Sturmian bounds for H₇⁶⁺ as a piece of the body-centred cubic lattice

Nuclei 1–7, each of charge 1, are fixed at (0,2,1), (1,1,0), (1,3,0), (2,0,1), (2,2,1), (3,1,0) and (3,3,2), in units of 2/√3. An electron in ℝ³, at distances r₁, …, r₇ from them, has H = −½Δ − 1/r₁ − … − 1/r₇ in atomic units. We enclose its ground energy E.

Bounds are rounded outwards (lower ones down, upper ones up), and the ratios Mv/v up for E's lower bound and down for its upper one. Gaps and percentages of −E come from the printed bounds.

The point group Cs makes the sites within {1,4} and {3,6} equivalent. The table gives the distances Rᵢⱼ, the potential of the other charges Zⱼ, and ⟨H⟩ (rounded up) in each nucleus's own 1s orbital. Distances, overlaps and matrices are shown rounded, but used unrounded.
site | to 1 | to 2 | to 3 | to 4 | to 5 | to 6 | to 7 | Σ Zⱼ/Rᵢⱼ | 1s energy
1 | 0 | 2 | 2 | 3.27 | 2.31 | 3.83 | 3.83 | 2.26 | −2.68
2 | 2 | 0 | 2.31 | 2 | 2 | 2.31 | 4 | 2.62 | −3.00
3 | 2 | 2.31 | 0 | 3.83 | 2 | 3.27 | 3.27 | 2.31 | −2.73
5 | 2.31 | 2 | 2 | 2.31 | 0 | 2 | 2 | 2.87 | −3.22
7 | 3.83 | 4 | 3.27 | 3.83 | 2 | 3.27 | 0 | 1.88 | −2.35
Site 5 gives E ≤ −3.22, and merging all 7 units of charge gives E ≥ −24.5.

In the inner product of −½Δ + k²/2, k/rᵢ = Σₙ Pᵢₙ/n, where Pᵢₙ projects on the n² Sturmians of shell n about site i (hydrogen orbitals, all with exponent k). So H ≥ −k²/2 exactly when K = Σ ZᵢPᵢₙ/n is at most k (Birman–Schwinger). Past shell N, replacing 1/n by 1/(N+1) raises K and gives a lower bound on E, while replacing it by 0 gives an upper bound. As Σₙ Pᵢₙ = 1, either leaves a finite matrix.

For N = 1, K ≤ 3.5 + ½Σ ZᵢPᵢ₁, and that sum's nonzero eigenvalues are those of Mᵢⱼ = S(Rᵢⱼ)Zⱼ, with the overlap S(R) = (1+kR)e^(−kR). For a positive v, the top one lies between the least and greatest (Mv)ᵢ/vᵢ (Collatz–Wielandt). At k = 4.1, S(2) = 0.0025, S(2.31) = 0.00081 and the rest are under 0.0005. With v = 1 the greatest ratio is 1.012. So K ≤ 3.5 + 1.012/2 ≤ 4.1, and E ≥ −8.405.
For the upper bound, K ≥ Σ ZᵢPᵢ₁. At k = 1.6, S(2) = 0.171, S(2.31) = 0.117, S(3.27) = 0.033, S(3.83) = 0.016 and S(4) = 0.012. Here are M, with its columns summed over equivalent sites, and a v:
M | 1,4 | 2 | 3,6 | 5 | 7 | v | Mv/v
1 | 1.033 | 0.171 | 0.187 | 0.117 | 0.016 | 7 | 1.615
2 | 0.342 | 1 | 0.233 | 0.171 | 0.012 | 9 | 1.643
3 | 0.187 | 0.117 | 1.033 | 0.171 | 0.033 | 7 | 1.633
5 | 0.233 | 0.171 | 0.342 | 1 | 0.171 | 10 | 1.625
7 | 0.031 | 0.012 | 0.067 | 0.171 | 1 | 4 | 1.627
So K reaches 1.615 ≥ 1.6, and E ≤ −1.28.

More shells, with k tuned, give these bounds in interval arithmetic. Only functions invariant under Cs are needed, as the ground state is positive.
N | functions | tail 7/(N+1) | lower | upper | gap/(−E) | time
1 | 5 | 7/2 | −8.02 | −1.30 | 193% | 70 ms
2 | 22 | 7/3 | −4.65 | −2.04 | 75% | 60 ms
3 | 58 | 7/4 | −3.74 | −2.71 | 30% | 50 ms
4 | 120 | 7/5 | −3.56 | −3.17 | 11% | 80 ms
6 | 350 | 1 | −3.497 | −3.451 | 1.3% | 0.3 s
8 | 768 | 7/9 | −3.488 | −3.470 | 0.52% | 1.4 s
11 | 1870 | 7/12 | −3.4838 | −3.4769 | 0.20% | 7.7 s
From N = 6 to 11 the gap falls like N^−3.1. The upper bound passes site 5's −3.22 by N = 6. An uncertified Ritz calculation in 337 Gaussians gives −3.4813.

A cut only misprices the weight beyond it. Here, uncertified, are the N = 11 trial state's weights ⟨Pᵢₙ⟩ in percent, the Gaussians' ⟨1/rᵢ⟩ = −∂E/∂Zᵢ, and the same derivative of the N = 2 lower bound.
site | n=1 | 2 | 3 | 4 | 5 | 6 | 7 | n>7 | ⟨1/rᵢ⟩ | at N=2
1 | 4.3 | 13.5 | 29.0 | 31.9 | 15.2 | 3.3 | 0.9 | 1.9 | 0.512 | 1.14
2 | 16.7 | 29.1 | 32.1 | 16.9 | 2.8 | 0.9 | 0.5 | 1.0 | 0.741 | 1.40
3 | 5.3 | 15.6 | 30.9 | 30.9 | 12.6 | 2.3 | 0.7 | 1.7 | 0.538 | 1.15
5 | 32.0 | 35.1 | 23.0 | 7.8 | 0.7 | 0.5 | 0.3 | 0.6 | 0.936 | 1.49
7 | 0.6 | 3.4 | 13.4 | 28.6 | 30.6 | 15.8 | 4.1 | 3.5 | 0.369 | 0.962
So ⟨−½Δ⟩ ≈ −3.481 + 2×0.512 + 0.741 + 2×0.538 + 0.936 + 0.369 ≈ 0.67. Cutting only some sites from 8 shells to 2 drops the lower bound from −3.488 to −3.719 for {1,4} (6.6% of −E), −3.686 for {3,6} (5.7%), −3.682 for {7} (5.6%), −3.534 for {2} (1.3%) and −3.510 for {5} (0.63%).

Taking one nucleus away, with the others fixed, releases its repulsion less the rise in E:
removed | N | new E | repulsion lost | net energy released
1 | 7 | [−3.037, −3.014] | [2.2614, 2.2615] | [1.791, 1.822]
2 | 9 | [−2.881, −2.869] | [2.6160, 2.6161] | [2.001, 2.021]
3 | 7 | [−3.019, −2.994] | [2.3065, 2.3066] | [1.816, 1.849]
5 | 9 | [−2.765, −2.749] | [2.8660, 2.8661] | [2.131, 2.155]
7 | 12 | [−3.1342, −3.1300] | [1.8846, 1.8847] | [1.530, 1.542]
Losing nucleus 5 provably releases most among these.